Which occupied and virtual blocks of T1 and T2 matter: 6 electrons in 7 orbitals of the molecule [Cl][Be][Cl]

The molecule BeCl₂ (SMILES [Cl][Be][Cl], with its heavy atoms numbered from the left). It lies along z. Bond lengths in Å: Cl1–Be, Be–Cl3 1.76. We keep 6 electrons in 7 localized RHF/6-31G orbitals, and freeze the other 32. Filled in the mean field: 1 = σ(Cl1–Be), 2 = σ(Be–Cl3), 3 = px(Cl1). Empty: 4 = px(Be), 5 = py(Be), 6 = s(Be), 7 = σ*(Cl1–Be–Cl3).

H = Σ h_pq E_pq + ½ Σ (pq|rs)(E_pq E_rs − δ_qr E_ps), where E_pq = a_p†a_q + b_p†b_q, and a and b annihilate up and down electrons. Our bounds are for this finite model, defined by these rounded integrals, with h_pq = h_qp, (pq|rs) = (qp|rs) = (rs|pq) and all others zero. Repulsion integrals under 4 were replaced by their mean field. All energies are in millihartree.
h11 = −2924, h22 = −2409, h33 = −2245, h44 = −1659, h55 = −1667, h66 = −1658, h77 = −1410, h12 = 10, h16 = 144, h17 = −93, h26 = −12, h27 = −21, h34 = 67, h67 = 160
(11|11) = 641, (11|22) = 231, (11|33) = 474, (11|44) = 328, (11|55) = 328, (11|66) = 344, (11|77) = 363, (22|22) = 641, (22|33) = 184, (22|44) = 328, (22|55) = 328, (22|66) = 344, (22|77) = 363, (33|33) = 502, (33|44) = 272, (33|55) = 259, (33|66) = 275, (33|77) = 286, (44|44) = 352, (44|55) = 318, (44|66) = 321, (44|77) = 313, (55|55) = 352, (55|66) = 321, (55|77) = 313, (66|66) = 319, (66|77) = 315, (77|77) = 333
(13|13) = 65, (14|14) = 13, (15|15) = 13, (16|16) = 41, (17|17) = 41, (24|24) = 13, (25|25) = 13, (26|26) = 41, (27|27) = 41, (34|34) = 32, (36|36) = 9, (37|37) = 9, (45|45) = 17, (46|46) = 58, (47|47) = 14, (56|56) = 58, (57|57) = 14, (67|67) = 61
(11|12) = −7, (11|16) = −76, (11|17) = 41, (11|26) = 26, (11|27) = 20, (11|34) = −32, (11|67) = −103, (22|12) = −7, (22|16) = 26, (22|17) = −20, (22|26) = −76, (22|27) = −41, (22|34) = 33, (22|67) = 103, (33|16) = −65, (33|17) = 51, (33|26) = 18, (33|27) = 11, (33|34) = −68, (33|67) = −84, (44|16) = 17, (44|17) = −20, (44|26) = 17, (44|27) = 20, (44|34) = 25, (55|16) = 17, (55|17) = −20, (55|26) = 17, (55|27) = 20, (55|34) = 18, (66|17) = −7, (66|27) = 7, (66|34) = 14, (77|12) = −4, (77|16) = −4, (77|17) = −7, (77|26) = −4, (77|27) = 7, (77|34) = 8
(13|24) = 5, (13|36) = −9, (13|37) = 10, (13|46) = 26, (13|47) = −14, (14|24) = 6, (14|36) = 8, (14|37) = −7, (14|46) = 19, (15|25) = 6, (15|56) = 19, (16|17) = −37, (16|34) = 26, (16|67) = 25, (17|27) = −5, (17|34) = −25, (17|67) = −14, (23|46) = 4, (24|36) = 4, (24|46) = 19, (25|56) = 19, (26|27) = 37, (26|67) = −25, (27|34) = 4, (27|67) = −14, (34|67) = 19, (36|37) = −8, (36|46) = 11

We want the energy E of the lowest singlet to within 0.07, using only some blocks of the three-index conditions. A block takes each factor from one class of the mean field's orbitals: occupied (o), {1,2,3}; virtual (v), {4,5,6,7}. The variational 2-RDM (two-electron reduced density matrix) lower bound, or bootstrap, is a semidefinite program. Its unknowns are the one- and two-body moments (expectation values), and it minimizes ⟨H⟩ under conditions that the true state meets. The moments that it finds, the minimizer, need not be those of any state. They can be taken real, and averaged over spin rotations and the changes of orbitals' signs that leave H unchanged. We start with the sum rules ⟨N⟩ = 6, ⟨E_pq N⟩ = 6⟨E_pq⟩ and ⟨S²⟩ = 0, and with ⟨O†O⟩ ≥ 0 for every O that removes two electrons (the P condition), adds two (Q) or moves one (G). At each step we try further conditions, shortlist them, and from that list keep the cheapest that meets the target, or else the cheapest that gains at least nine tenths as much as the best. A new block can be a matrix of its own, or share one with other blocks, which adds the entries between them. If it joins the last matrix that we kept, we count only the rise in cost.

For orbital 1, say, α1 = a1†a1, β1 = b1†b1, α1′ = 1 − α1, n1 = E11, m1 = 2 − n1, S1 is its spin, and z1 and d1 project on zero and double occupation. A configuration lists the number of electrons in each orbital. The upper bound comes from a truncated configuration-interaction (CI) trial state, here CISDT (up to three electrons moved from 2220000), at −9956.979. Its main configurations, with their weights rounded down, are 2220000 99.2%, 1211010 0.12%, 2202000 0.09%, 1211001 0.08%, 2020011 0.07%, 0220011 0.07%. We build several such states with the help of full CI, which is affordable here, and pick one with a small error. Full CI also guides the search, by showing how much is left to gain. Numbers are computed in floating point unless they are called proved. Proved bounds are rounded outwards. Unproved energies and gains can be off by 1 in their last digit, as we round them so that they add up. Working uses the printed numbers, an expectation value given without working uses the unrounded moments, and a 0 may be a small number rounded.

Step 1. P, Q and G give −9958.089, which leaves a gap of 1.110. We show a few of the moments, rounded, in units of 10⁻⁴. We mostly pick ones that differ a lot from the trial state's, or that a test below depends on.
moment | meaning | trial state | minimizer
d4 | px(Be) doubly occupied | 11 | 21
m2m3 | holes in σ(Be–Cl3) times holes in px(Cl1) | 1 | 56
m2n4 | holes in σ(Be–Cl3) times electrons in px(Be) | 3 | 60
m2n6 | holes in σ(Be–Cl3) times electrons in s(Be) | 40 | 57
m2n7 | holes in σ(Be–Cl3) times electrons in σ*(Cl1–Be–Cl3) | 29 | 45
E71² | a pair from σ(Cl1–Be) to σ*(Cl1–Be–Cl3) | −349 | −427
E32E64 | electrons from σ(Be–Cl3) to px(Cl1) and from px(Be) to s(Be) | −7 | −15
Against the trial state, the minimizer changes the terms of H that move no electrons by +0.91. Among the others, it saves most on moving a pair from σ(Cl1–Be) to σ*(Cl1–Be–Cl3) (−0.32), then two electrons from σ(Cl1–Be) and px(Cl1) to px(Be) and s(Be) (−0.27), then two electrons from σ(Cl1–Be) and σ(Be–Cl3) to px(Be) (−0.26).
With K = n4 + n5 + n6 + n7 electrons excited, ⟨K(K − 1)⟩/⟨K⟩ would be 1 for double excitations alone. It is 0.98 in the trial state and 1.93 in the minimizer, whose excitations come in larger bunches.

To find the numbered tests, we scan thousands of simple three-index inequalities at the minimizer, and pick a few that it breaks, favouring short ones with a large estimated gain.

Erdahl's T2 condition is ⟨O†O + OO†⟩ ≥ 0 for any sum O of products of a creator followed by two annihilators. The three-body terms cancel.
(1) This tests the spins and occupations of σ(Cl1–Be), px(Cl1) and px(Be) with the T2 operators u = b4†a3a4, v = b1†a1a3 and w = b6†a2a4, writing (u,v) for ⟨u†v + vu†⟩.
(u,u) = ⟨α3α4β4′ + α3′α4′β4⟩ = ⟨½ n4 − d4 + ⅔ S3·S4⟩ = ½(62) − 21 + ⅔(−18) = −2, which is already impossible
(v,v) = ⟨α1β1′α3 + α1′β1α3′⟩ = ⟨½ m1 − z1 + ⅔ S1·S3⟩ = ½(59) − 19 + ⅔(−8) ≈ 5.2
(w,w) = ⟨α2α4β6′ + α2′α4′β6⟩ = ⟨½ n4 − ¼ m2n4 + ¼ m2n6 − ¼ n4n6 + ⅓ S2·S4 + ⅓ S2·S6 + ⅓ S4·S6⟩ = ½(62) − ¼(60) + ¼(57) − ¼(43) + ⅓(1) + ⅓(0) + ⅓(−2) ≈ 19.2
(u,v) = ⟨a1†b4†b1a4⟩ = ⟨−⅔ S1·S4⟩ = −⅔(5) ≈ −3.3
(u,w) = ⟨−a3†b6†b4a2⟩ = ⟨−⅓ E32E64 − ⅙ E62E34⟩ = −⅓(−15) − ⅙(−5) ≈ 5.8
(v,w) = 0
For O = 6u + 2v − w, (O,O) = 36(−2) + 4(5.2) + 19.2 + 24(−3.3) − 12(5.8) − 4(0) ≈ −181, which is impossible. The trial state gives 20.9.

T1 is like T2, but for products of three annihilators.
(2) This tests the amplitude for moving an electron from σ(Cl1–Be) to σ(Be–Cl3) with the T1 operators u = a2a6a7 and v = a1a6a7.
(u,u) = ⟨α2α6α7 + α2′α6′α7′⟩ = ⟨½ m2 − ¼ m2n6 − ¼ m2n7 + ¼ n6n7 + ⅓ S2·S6 + ⅓ S2·S7 + ⅓ S6·S7⟩ = ½(43) − ¼(57) − ¼(45) + ¼(21) + ⅓(0) + ⅓(−1) + ⅓(−12) ≈ −3.1, which is already impossible
(v,v) = ⟨α1α6α7 + α1′α6′α7′⟩ = ⟨½ m1 − ¼ m1n6 − ¼ m1n7 + ¼ n6n7 + ⅓ S1·S6 + ⅓ S1·S7 + ⅓ S6·S7⟩ = ½(59) − ¼(58) − ¼(45) + ¼(21) + ⅓(−9) + ⅓(−4) + ⅓(−12) ≈ 0.7
(u,v) = ⟨−a2†a1 + a2†a1α6 + a2†a1α7⟩ = ⟨−½ E21 + ⅙ E21n6 + ⅙ E21n7 − ⅙ E61E26 − ⅙ E71E27⟩ = −½(0) + ⅙(2) + ⅙(10) − ⅙(−7) − ⅙(−9) ≈ 4.7
For O = 2u − v, (O,O) = 4(−3.1) + 0.7 − 4(4.7) = −30.5, which is impossible. The trial state gives 1.7.

A condition's cost is its number of Lagrange multipliers: one for an equation or inequality, and r(r + 1)/2 for each spin block with r rows, which makes 3724 for P, Q and G. Its least eigenvalue is that of its matrix at the current minimizer, in the moments' units, with a row for each distinct product of operators. Its gain is the rise in the bound when we add it and solve again.
condition | cost | least eigenvalue | gain
T1 on ooo | 37 | 9927 | 0.000
T1 on oov | 744 | −5.0 | 0.206
T1 on ovv | 1347 | −7.1 | 0.269
T1 on vvv | 220 | 9936 | 0.000
T2 on o†oo | 423 | −4.6 | 0.050
T2 on o†ov | 3294 | −5.6 | 0.323
T2 on o†vv | 1347 | 9930 | 0.000
T2 on v†oo | 744 | 9928 | 0.000
T2 on v†ov | 5832 | −6.0 | 0.295
T2 on v†vv | 2380 | −1.6 | 0.013
We keep T2 on o†ov, and the gap falls to 0.787.

Step 2. The unit is now 10⁻⁵.
moment | meaning | trial state | minimizer
d4 | px(Be) doubly occupied | 110 | 165
m2m3 | holes in σ(Be–Cl3) times holes in px(Cl1) | 11 | 543
m2n4 | holes in σ(Be–Cl3) times electrons in px(Be) | 33 | 499
m3n6 | holes in px(Cl1) times electrons in s(Be) | 190 | 535
E62E72 | electrons from σ(Be–Cl3) to s(Be) and from σ(Be–Cl3) to σ*(Cl1–Be–Cl3) | −3876 | −4271
⟨K(K − 1)⟩/⟨K⟩ is 2.12, against 0.98 in the trial state.

(3) This tests the amplitude for moving an electron from s(Be) to σ*(Cl1–Be–Cl3) with the T1 operators u = a1a3a6 and v = a1a3a7.
(u,u) = ⟨α1α3α6 + α1′α3′α6′⟩ = ⟨½ n6 + ¼ m1m3 − ¼ m1n6 − ¼ m3n6 + ⅓ S1·S3 + ⅓ S1·S6 + ⅓ S3·S6⟩ = ½(606) + ¼(269) − ¼(684) − ¼(535) + ⅓(−70) + ⅓(−89) + ⅓(−2) ≈ 11.8
(v,v) = ⟨α1α3α7 + α1′α3′α7′⟩ = ⟨½ n7 + ¼ m1m3 − ¼ m1n7 − ¼ m3n7 + ⅓ S1·S3 + ⅓ S1·S7 + ⅓ S3·S7⟩ = ½(397) + ¼(269) − ¼(502) − ¼(370) + ⅓(−70) + ⅓(−47) + ⅓(27) = 17.75
(u,v) = ⟨a7†a6 − a7†a6α1′ − a7†a6α3′⟩ = ⟨½ E76 − ⅙ E76m1 − ⅙ E76m3 − ⅙ E71E16 − ⅙ E73E36⟩ = ½(−102) − ⅙(−312) − ⅙(1) − ⅙(−289) − ⅙(46) ≈ 41
For O = u − v, (O,O) = 11.8 + 17.75 − 2(41) ≈ −52, which is impossible. The trial state gives 5.2.

(4) This tests the spins and occupations of σ(Cl1–Be), px(Cl1) and px(Be) with the T2 operators u = b4†a3a4, v = b1†a1a3 and w = b2†a2a3.
(u,u) = ⟨α3α4β4′ + α3′α4′β4⟩ = ⟨½ n4 − d4 + ⅔ S3·S4⟩ = ½(572) − 165 + ⅔(−168) = 9
(v,v) = ⟨α1β1′α3 + α1′β1α3′⟩ = ⟨½ m1 − z1 + ⅔ S1·S3⟩ = ½(577) − 178 + ⅔(−70) ≈ 64
(w,w) = ⟨α2β2′α3 + α2′β2α3′⟩ = ⟨½ m2 − z2 + ⅔ S2·S3⟩ = ½(446) − 209 + ⅔(−6) = 10
(u,v) = ⟨a1†b4†b1a4⟩ = ⟨−⅔ S1·S4⟩ = −⅔(44) ≈ −29.3
(u,w) = ⟨a2†b4†b2a4⟩ = ⟨−⅔ S2·S4⟩ = −⅔(−15) = 10
(v,w) = ⟨−a1†b2†b1a2⟩ = ⟨⅔ S1·S2⟩ = ⅔(1) ≈ 0.7
For O = 2u + v − w, (O,O) = 4(9) + 64 + 10 + 4(−29.3) − 4(10) − 2(0.7) ≈ −49, which is impossible. The trial state gives 27.5.

From here on we list a block on its own only if its least eigenvalue is negative, and among the six lowest for single blocks. We try only a few shared matrices: up to five that add a block to the last matrix that we kept and, from step 3, up to two that pair new blocks of the other type, T1 or T2. Where there are more to choose from, we compare their least eigenvalues, and favour low ones. We solve with 14 conditions, and list 9.
condition | cost | least eigenvalue | gain
T1 on oov | 744 | −28 | 0.068
T1 on ovv | 1347 | −19 | 0.035
T2 on v†ov | 5832 | −30 | 0.102
T2 on v†vv | 2380 | −9.9 | 0.003
T2 on o†ov and o†oo in one matrix | 2691 | −22 | 0.051
T2 on o†ov and o†vv in one matrix | 5451 | −9.7 | 0.047
T2 on o†ov and v†oo in one matrix | 3768 | −88 | 0.151
T2 on o†ov and v†ov in one matrix | 14472 | −43 | 0.257
T2 on o†ov and v†vv in one matrix | 7852 | −23 | 0.142
The last addition has cut the gain of T1 on ovv from 0.269 to 0.035. We keep T2 on o†ov and v†ov in one matrix, and the gap falls to 0.530.

Step 3. The unit is now 10⁻⁴.
moment | meaning | trial state | minimizer
m1m2 | holes in σ(Cl1–Be) times holes in σ(Be–Cl3) | 1 | 38
m2m3 | holes in σ(Be–Cl3) times holes in px(Cl1) | 1 | 48
m2n4 | holes in σ(Be–Cl3) times electrons in px(Be) | 3 | 42
E41E63 | electrons from σ(Cl1–Be) to px(Be) and from px(Cl1) to s(Be) | 134 | 90
E62E72 | electrons from σ(Be–Cl3) to s(Be) and from σ(Be–Cl3) to σ*(Cl1–Be–Cl3) | −388 | −413
⟨K(K − 1)⟩/⟨K⟩ is 2.11, against 0.98 in the trial state.

We solve with 14 conditions, and list 8.
condition | cost | least eigenvalue | gain
T1 on oov | 744 | −0.81 | 0.020
T1 on ovv | 1347 | −0.46 | 0.005
T2 on o†ov, v†ov and o†oo in one matrix | 5715 | −1.6 | 0.083
T2 on o†ov, v†ov and o†vv in one matrix | 10923 | −9.8 | 0.262
T2 on o†ov, v†ov and v†oo in one matrix | 7800 | −8.7 | 0.153
T2 on o†ov, v†ov and v†vv in one matrix | 15148 | −0.99 | 0.083
T1 on ooo and ovv in one matrix | 1786 | −3.6 | 0.063
T1 on oov and vvv in one matrix | 1732 | −3.3 | 0.132
We keep T2 on o†ov, v†ov and o†vv in one matrix, and the gap falls to 0.268.

Step 4. The unit is now 10⁻⁵.
moment | meaning | trial state | minimizer
m1m2 | holes in σ(Cl1–Be) times holes in σ(Be–Cl3) | 9 | 105
m2m3 | holes in σ(Be–Cl3) times holes in px(Cl1) | 11 | 134
m2n4 | holes in σ(Be–Cl3) times electrons in px(Be) | 33 | 137
E71² | a pair from σ(Cl1–Be) to σ*(Cl1–Be–Cl3) | −3495 | −3741
E42E63 | electrons from σ(Be–Cl3) to px(Be) and from px(Cl1) to s(Be) | −1698 | −2514
Against the trial state, the minimizer changes the terms of H that move no electrons by +0.364. Among the others, it saves most on moving a pair from σ(Cl1–Be) to σ*(Cl1–Be–Cl3) (−0.101), then two electrons from σ(Be–Cl3) and px(Cl1) to px(Be) and s(Be) (−0.065), then two electrons from σ(Cl1–Be) and px(Cl1) to px(Be) and s(Be) (−0.063).
⟨K(K − 1)⟩/⟨K⟩ is 1.25, against 0.98 in the trial state.

We solve with 12 conditions, and list 6.
condition | cost | least eigenvalue | gain
T1 on oov | 744 | −9.1 | 0.031
T2 on o†ov, v†ov, o†vv and o†oo in one matrix | 7173 | −17 | 0.165
T2 on o†ov, v†ov, o†vv and v†oo in one matrix | 9744 | −7.1 | 0.057
T2 on o†ov, v†ov, o†vv and v†vv in one matrix | 18652 | −6.7 | 0.065
T1 on oov and vvv in one matrix | 1732 | −9.8 | 0.055
T1 on oov and ovv in one matrix | 4035 | −9.7 | 0.043
The last addition has raised the gain of T1 on oov from 0.020 to 0.031. We keep T2 on o†ov, v†ov, o†vv and o†oo in one matrix, and the gap falls to 0.103.

Step 5.
moment | meaning | trial state | minimizer
m1m2 | holes in σ(Cl1–Be) times holes in σ(Be–Cl3) | 9 | 45
m2m3 | holes in σ(Be–Cl3) times holes in px(Cl1) | 11 | 46
m2n4 | holes in σ(Be–Cl3) times electrons in px(Be) | 33 | 64
E43² | a pair from px(Cl1) to px(Be) | −6150 | −6286
E61E43 | electrons from σ(Cl1–Be) to s(Be) and from px(Cl1) to px(Be) | −6702 | −6804

We solve with 10 conditions, and list 5.
condition | cost | least eigenvalue | gain
T1 on oov | 744 | −0.14 | 0.000
T2 on o†ov, v†ov, o†vv, o†oo and v†oo in one matrix | 10824 | −4.0 | 0.030
T2 on o†ov, v†ov, o†vv, o†oo and v†vv in one matrix | 20596 | −2.7 | 0.036
T1 on oov and ovv in one matrix | 4035 | −1.4 | 0.001
T1 on ooo and oov in one matrix | 1081 | −0.14 | 0.000
We keep T2 on o†ov, v†ov, o†vv, o†oo and v†vv in one matrix, and the gap falls to 0.067.

T2′ extends T2 by letting each of its two squares add its own single annihilators, on any of the same orbitals, to O.
These five additions cost 56458, and meet the target. For comparison, P, Q and G would leave 0.304 with all of T1 at a cost of 6958, or 0.044 with all of T2′ at a cost of 74781.

For the conditions that we kept, the Lagrange multipliers write H as a constant plus terms with nonnegative expectation values (a sum-of-squares certificate, too long to print). Rounding them and the trial state, checking in exact arithmetic and rounding the result outwards proves −9957.046 ≤ E ≤ −9956.978.
Evaluating the certificate in the trial state shows where the remaining gap is, rounded so as to add up: 0.005 in P, 0.002 in Q, 0.011 in G and 0.049 in T2 on o†ov, v†ov, o†vv, o†oo and v†vv in one matrix. Full CI gives −9957.015, so 0.036 of the gap is the trial state's own error.